Does a stack of three dielectric layers reflect at every angle up to 45°?

An infinite stack of period 1 has thicknesses d = 0.6, 0.2 and 0.2 and permittivities ε = 16, 10 and 12.5. Let ν be the period over the vacuum wavelength, and λ = (2πν)². Light that has angle θ in vacuum obeys −(p u′)′ = λ w u, with p = 1 and w = ε − sin²θ for TE waves, or p = 1/ε and w = 1 − sin²θ/ε for TM waves. The first gap runs from ν₁ to ν₂. Is any frequency in it for both polarizations and all θ ≤ 45°?

Bounds are rounded outwards (lower ones down, upper ones up). Percentages come from the printed numbers.

As θ grows w falls, so by min–max every edge rises, and only ν₂ at 0° and ν₁ at 45° matter. At 0° the two polarizations have the same bands, so start there with TE. The edges are the two lowest antiperiodic eigenvalues λⱼ = 1/xⱼ, and by Hadamard's theorem the period's transfer matrix has (2 + tr T)/4 = Π(1 − λxⱼ). A layer with r = d/p, m = wd and φ² = λrm multiplies (u, pu′) by [[cos φ, r sin φ/φ], [−λm sin φ/φ, cos φ]]. The running product T is a power series with exact rational coefficients, shown here cut short and rounded:

through layer | r | m | T₁₁ | T₁₂ | T₂₁ | T₂₂
1 | 0.6 | 9.6 | 1 − 2.88λ + 1.3824λ² | 0.6 − 0.576λ | −9.6λ + 9.216λ² | 1 − 2.88λ + 1.3824λ²
2 | 0.2 | 2 | 1 − 5λ + 3.9363λ² | 0.8 − 1.2853λ | −11.6λ + 17.029λ² | 1 − 4.28λ + 3.1971λ²
3 | 0.2 | 2.5 | 1 − 7.57λ + 8.7959λ² | 1 − 2.358λ | −14.1λ + 32.638λ² | 1 − 6.53λ + 7.6575λ²

The full, unrounded product has
(2 + tr T)/4 ≈ 1 − 3.525 λ + 4.11334 λ² − 1.91824 λ³ + 0.479113 λ⁴ − 0.0744518 λ⁵ + …

The xⱼ are the Green's operator's eigenvalues, all positive, and Newton's identities give its traces sₙ = Σ xⱼⁿ:
s₁ = Σr Σm/4 = 1×14.1/4 = 3.525
s₂ ≈ 3.525 s₁ − 4.11334 × 2 ≈ 4.19895
s₃ ≈ 3.525 s₂ − 4.11334 s₁ + 1.91824 × 3 ≈ 6.05650
s₄ ≈ 3.525 s₃ − 4.11334 s₂ + 1.91824 s₁ − 0.479113 × 4 ≈ 8.92280
s₅ ≈ 3.525 s₄ − 4.11334 s₃ + 1.91824 s₂ − 0.479113 s₁ + 0.0744518 × 5 ≈ 13.2784

Since x₁ ≤ s₁, ν₁ ≥ 0.0847 (Lyapunov, Krein). The ratio sₙ/sₙ₋₁ bounds x₁ from below, being a weighted mean of the xⱼ. Likewise the roots of (s₃ − xs₂)(s₅ − xs₄) = (s₄ − xs₃)² are Ritz values, and bound x₁ and x₂ from below. From these s₂ to s₅, x² − 2.1834x + 1.0243 ≈ 0, so x₁ ≥ 1.5009 and x₂ ≥ 0.682. Each leaves less of s₅ for the other: x₁⁵ + x₂⁵ ≤ s₅, with x₂ ≤ x₁, gives x₁ ≤ 1.6737 and x₂ ≤ 1.42. The exact traces confirm all four. Without rounding, in terms of ν = 1/(2π√x), and ending at other traces, against a true gap of about 0.013713 (uncertified, from the roots of 2 + tr T):

last trace | ν₁ | ν₂ | share of the gap proved
1 | ≥ 0.0847 | ≥ 0.119 | none
2 | [0.111, 0.146] | ≥ 0.132 | none
3 | [0.117, 0.133] | ≥ 0.132 | none
4 | [0.1210, 0.1310] | [0.133, 0.421] | 14.6%
5 | [0.1230, 0.1300] | [0.133, 0.193] | 21.9%
6 | [0.1255, 0.1280] | [0.1368, 0.1465] | 64.2%
7 | [0.12656, 0.12687] | [0.1396, 0.1411] | 92.8%
8 | [0.126690, 0.126722] | [0.14032, 0.14050] | 99.2%
9 | [0.1267033, 0.1267065] | [0.140405, 0.140428] | 99.9%

For TM at 45°:

through layer | r | m | T₁₁ | T₁₂ | T₂₁ | T₂₂
1 | 9.6 | 0.58125 | 1 − 2.79λ + 1.2974λ² | 9.6 − 8.928λ | −0.58125λ + 0.54056λ² | 1 − 2.79λ + 1.2974λ²
2 | 2 | 0.19 | 1 − 4.1425λ + 2.9882λ² | 11.6 − 16.459λ | −0.77125λ + 1.1931λ² | 1 − 4.804λ + 3.6453λ²
3 | 2.5 | 0.192 | 1 − 6.3106λ + 7.1291λ² | 14.1 − 31.453λ | −0.96325λ + 2.1890λ² | 1 − 7.2712λ + 8.1461λ²

The full, unrounded product has
(2 + tr T)/4 ≈ 1 − 3.39545625 λ + 3.818802 λ² − 1.716555 λ³ + 0.4132617 λ⁴ − 0.06190092 λ⁵ + …

s₁ = Σr Σm/4 = 14.1×0.96325/4 = 3.39545625
s₂ ≈ 3.39545625 s₁ − 3.818802 × 2 ≈ 3.891519
s₃ ≈ 3.39545625 s₂ − 3.818802 s₁ + 1.716555 × 3 ≈ 5.396572
s₄ ≈ 3.39545625 s₃ − 3.818802 s₂ + 1.716555 s₁ − 0.4132617 × 4 ≈ 7.638324
s₅ ≈ 3.39545625 s₄ − 3.818802 s₃ + 1.716555 s₂ − 0.4132617 s₁ + 0.06190092 × 5 ≈ 10.91345

From these s₂ to s₅, x² − 2.07603x + 0.916123 ≈ 0, so x₁ ≥ 1.4397 and x₂ ≥ 0.636. Then x₁ ≤ 1.6098 and x₂ ≤ 1.37. The exact traces confirm all four. Without rounding, in terms of ν = 1/(2π√x), and ending at other traces, against a true gap of about 0.013362:

last trace | ν₁ | ν₂ | share of the gap proved
1 | ≥ 0.0863 | ≥ 0.122 | none
2 | [0.113, 0.149] | ≥ 0.134 | none
3 | [0.120, 0.136] | ≥ 0.134 | none
4 | [0.123, 0.134] | [0.135, 0.436] | 7.48%
5 | [0.1254, 0.1327] | [0.136, 0.200] | 24.7%
6 | [0.1280, 0.1307] | [0.139, 0.150] | 62.1%
7 | [0.12920, 0.12956] | [0.1419, 0.1435] | 92.4%
8 | [0.129352, 0.129389] | [0.14262, 0.14282] | 99.0%
9 | [0.1293672, 0.1293709] | [0.142718, 0.142742] | 99.9%

So ν₁ at 45° lies in [0.1293672, 0.1293709] for TM, and nine traces likewise put it in [0.12878, 0.12879] for TE, against [0.140405, 0.140428] for ν₂ at 0°. Hence 0.1293709 < ν < 0.140405 is in the gap throughout, which is 81% of the gap proved at 0°.